Boundary terms in a cluster bound for the Hubbard model on the body-centred cubic lattice at n = 1

Spin-½ electrons move on an infinite three-dimensional lattice. The bond vectors, in the lattice basis, are (1,0,0), (0,1,0), (0,0,1), (1,1,1). Each site has eight bonds.

  H = −Σ_bonds t T_ij + Σ_sites (U/2) q_i²,

with T_ij = Σ_σ (c†_iσ c_jσ + h.c.) and q_i = n_i − 1. Here t = 1 and U = 5. There is n = 1 electron per site, and e is the ground-state energy per site.

Take the cluster 000 001 010 011 101 111, with sites numbered 1 to 6 in that order. Sites are named by position, so 100 is the site at (1,0,0). Which equalities between the means of equivalent operators raise its lower bound on e most, starting from equal weights?

Bounds are rounded outwards (lower ones down, upper ones up). Gaps and percentages come from the printed numbers.

Averaging a ground state over the lattice's symmetries keeps its energy and gives equivalent terms equal means. So if a cluster operator h has the same total coefficient, for each type of term, as one cell of H, then e = ⟨h⟩, which is at least the lowest level λ of h over all sectors of particle number and Sᶻ. Particle–hole symmetry makes a chemical potential unnecessary. A cluster's means refer to the lowest state of h, or to a mixture if there are several. The cluster has the bonds 12 13 16 24 25 34 46 56. Equal weights give
  h = −0.5(T_12 + T_13 + T_16 + T_24 + T_25 + T_34 + T_46 + T_56) + (5/12)(q_1² + q_2² + q_3² + q_4² + q_5² + q_6²),
and e ≥ −2.5775. The largest sector has 400 states. Some of the means that should agree are (uncertified)
  q_1² 0.269, q_2² 0.269, q_3² 0.336;
  T_12 0.580, T_13 1.072, T_16 0.580, T_24 0.580, T_25 1.072.

Upper bounds come from trial states. Uncorrelated sites, filled at random so as to minimize just the on-site terms, have energy 0. A Hartree–Fock state in a doubled cell (local spins up to 0.36, hardly any net spin) gives e ≤ −1.0990. Separate rods holding 7/12 of the bonds, in matrix-product states of bond dimension 50, give e ≤ −0.7551. A gap is the distance from a lower bound to −1.0990, relative to the energy 1.0990 gained over the uncorrelated sites.

If operators F and G are equivalent in the lattice, a multiple of F − G may be added to h, and the best one forces ⟨F⟩ = ⟨G⟩. Below, operators are averaged over the permutations generated by (1 6)(2 4)(3 5). We write S_i for the spin at i, X_ij = Σ_σ (c†_iσ c_jσ + h.c.)(n_i,−σ − ½), Y_ij = Σ_σ (c†_iσ c_jσ + h.c.)(n_i,−σ − n_j,−σ)², S_ij = ½ c†_i σ c_j + h.c. (σ being the Pauli matrices) and R_kij = c†_k↑ c†_k↓ (c_i↓ c_j↑ + c_j↓ c_i↑) + h.c. For the five types of operator whose means disagree most, among simple ones on up to three orbitals, imposing just the most violated relation gives
  T_25 − T_12, with mean 0.492: e ≥ −2.5576;
  S_1·S_26 − S_3·S_14, with mean 0.416: e ≥ −2.5537;
  Y_25 − Y_12, with mean 0.296: e ≥ −2.5683;
  q_1² T_25 − q_1² T_46, with mean 0.184: e ≥ −2.5592;
  X_14 − X_36, with mean 0.165: e ≥ −2.5054.
Each step below makes such trials and keeps the best, reoptimizing all coefficients. An arrow is a translation, and ~ another symmetry.
step | F | G | their sites | ⟨F⟩, ⟨G⟩ before | both after | lower bound | its rise as a share of the starting gap
1 | X_14 | X_36 | 000 011 ~ 010 111 | 0.212, 0.047 | 0.137 | −2.5054 | 4.9%
2 | X_26 | X_15 | 001 111 ~ 000 101 | 0.252, 0.025 | 0.105 | −2.4636 | 2.8%
3 | S_2·S_14 | S_2·S_15 | 001 000 011 ~ 001 000 101 | 0.177, −0.233 | 0.117 | −2.4477 | 1.1%
4 | q_2² T_16 | q_3² T_46 | 001 000 111 ~ 010 011 111 | 0.382, −0.068 | 0.140 | −2.4441 | 0.2%
5 | q_1² T_25 | q_3² T_16 | 000 001 101 ~ 010 000 111 | 0.299, 0.107 | 0.178 | −2.4028 | 2.8%
6 | R_215 | R_214 | 001 000 101 ~ 001 000 011 | 0.210, 0.003 | 0.136 | −2.3985 | 0.3%
7 | q_1² T_56 | q_3² T_46 | 000 101 111 ~ 010 011 111 | 0.279, 0.124 | 0.151 | −2.3743 | 1.6%
8 | T_25 | T_24 | 001 101 ~ 001 011 | 1.110, 0.530 | 0.844 | −2.3349 | 2.7%
9 | T_13 | T_12 | 000 010 ~ 000 001 | 0.877, 0.565 | 0.727 | −2.3177 | 1.2%
10 | T_25 | T_16 | 001 101 ~ 000 111 | 0.836, 0.634 | 0.768 | −2.3067 | 0.7%
11 | S_2·S_4 | S_1·S_6 | 001 011 ~ 000 111 | −0.198, −0.262 | −0.207 | −2.3019 | 0.3%
12 | q_2² | q_3² | 001 → 010 | 0.292, 0.253 | 0.278 | −2.2933 | 0.6%
13 | S_3·S_14 | S_1·S_36 | 010 000 011 ~ 000 010 111 | 0.080, −0.061 | −0.020 | −2.2847 | 0.6%
14 | S_1·S_2 | S_1·S_3 | 000 001 ~ 000 010 | −0.147, −0.205 | −0.185 | −2.2812 | 0.2%
15 | S_1·S_26 | S_1·S_36 | 000 001 111 ~ 000 010 111 | 0.017, −0.029 | −0.018 | −2.2767 | 0.3%

At step 2 the largest mismatch, 0.793 between T_13 and T_24, would have gained 0.0121, against 0.0418 for the one kept. Steps 1, 2, 3, 4, 5, 6, 7, 11, 13, 14 and 15 bring in operators that h did not contain. Rounded to three decimals, the final certificate adds to h
  0.424(X_14 − X_36) + 0.463(X_26 − X_15) + 0.097(S_2·S_14 − S_2·S_15) + 0.019(q_2² T_16 − q_3² T_46) + 0.233(q_1² T_25 − q_3² T_16) + 0.068(R_215 − R_214) + 0.148(q_1² T_56 − q_3² T_46) + 0.123(T_25 − T_24) + 0.148(T_13 − T_12) + 0.113(T_25 − T_16) + 0.145(S_2·S_4 − S_1·S_6) + 0.303(q_2² − q_3²) + 0.085(S_3·S_14 − S_1·S_36) + 0.302(S_1·S_2 − S_1·S_3) + 0.198(S_1·S_26 − S_1·S_36).
With 0, 1, 2, … electrons the lowest levels are about 2.50, 0.36, −1.55, −1.95, −2.239, −2.277, −2.277, −2.277, −2.239, −1.95, −1.55, 0.36, 2.50. The proved minimum gives e ≥ −2.2768. A separate certificate, not shown, has less rounded coefficients, and its own minimum over all particle numbers gives −2.2767.

Optimizing the weights of H's terms imposes 6 relations and gives −2.4496. Whole families, with P_ij = c†_i↑ c†_i↓ c_j↓ c_j↑ + h.c., add to that:
family | more relations | lower bound | share of that gap closed
+ X_ij | 4 | −2.3005 | 11%
+ q_k² T_ij | 12 | −2.3277 | 9.0%
+ q_k² S_i·S_j | 18 | −2.3988 | 3.8%
+ S_k·S_ij | 6 | −2.4091 | 3.0%
+ P_ij | 5 | −2.4101 | 2.9%
+ q_i q_j | 5 | −2.4182 | 2.3%
+ q_i² q_j² | 5 | −2.4190 | 2.3%
+ S_i·S_j | 5 | −2.4199 | 2.2%
+ Y_ij | 4 | −2.4293 | 1.5%
+ R_kij | 6 | −2.4449 | 0.3%
+ q_k T_ij | 6 | −2.4463 | 0.2%
+ the families on up to two orbitals together | 28 | −2.2869 | 12%
+ the families on up to three orbitals together | 76 | −2.2508 | 15%
The first eight families' largest mismatches at the optimized weights are X_14 0.215 against X_15 0.039; q_1² T_25 0.191 against q_1² T_34 0.115; q_1² S_3·S_4 −0.033 against q_1² S_2·S_4 −0.079; S_1·S_26 0.198 against S_2·S_15 −0.088; P_15 −0.010 against P_14 −0.048; q_1 q_5 −0.010 against q_1 q_4 −0.048; q_1² q_6² 0.123 against q_1² q_3² 0.099; S_1·S_3 −0.192 against S_1·S_2 −0.295.
The last row took 4 s from a warm start, and the 15 chosen relations reach 92% of its gain over their starting point.

The gap 1.1518 of the best bound splits among the terms of H by the difference of their uncertified means:
term | coefficient per site | mean in the bound | in the best trial state | part of the gap
q_i² | 2.5 | 0.310 | 0.243 | −0.168
T_ij | −4 | 0.757 | 0.427 | 1.320

Result: −2.2508 ≤ e ≤ −1.0990, a gap of 105%. The lower bound comes from adding the families on up to three orbitals together, by a separate certificate that is not shown.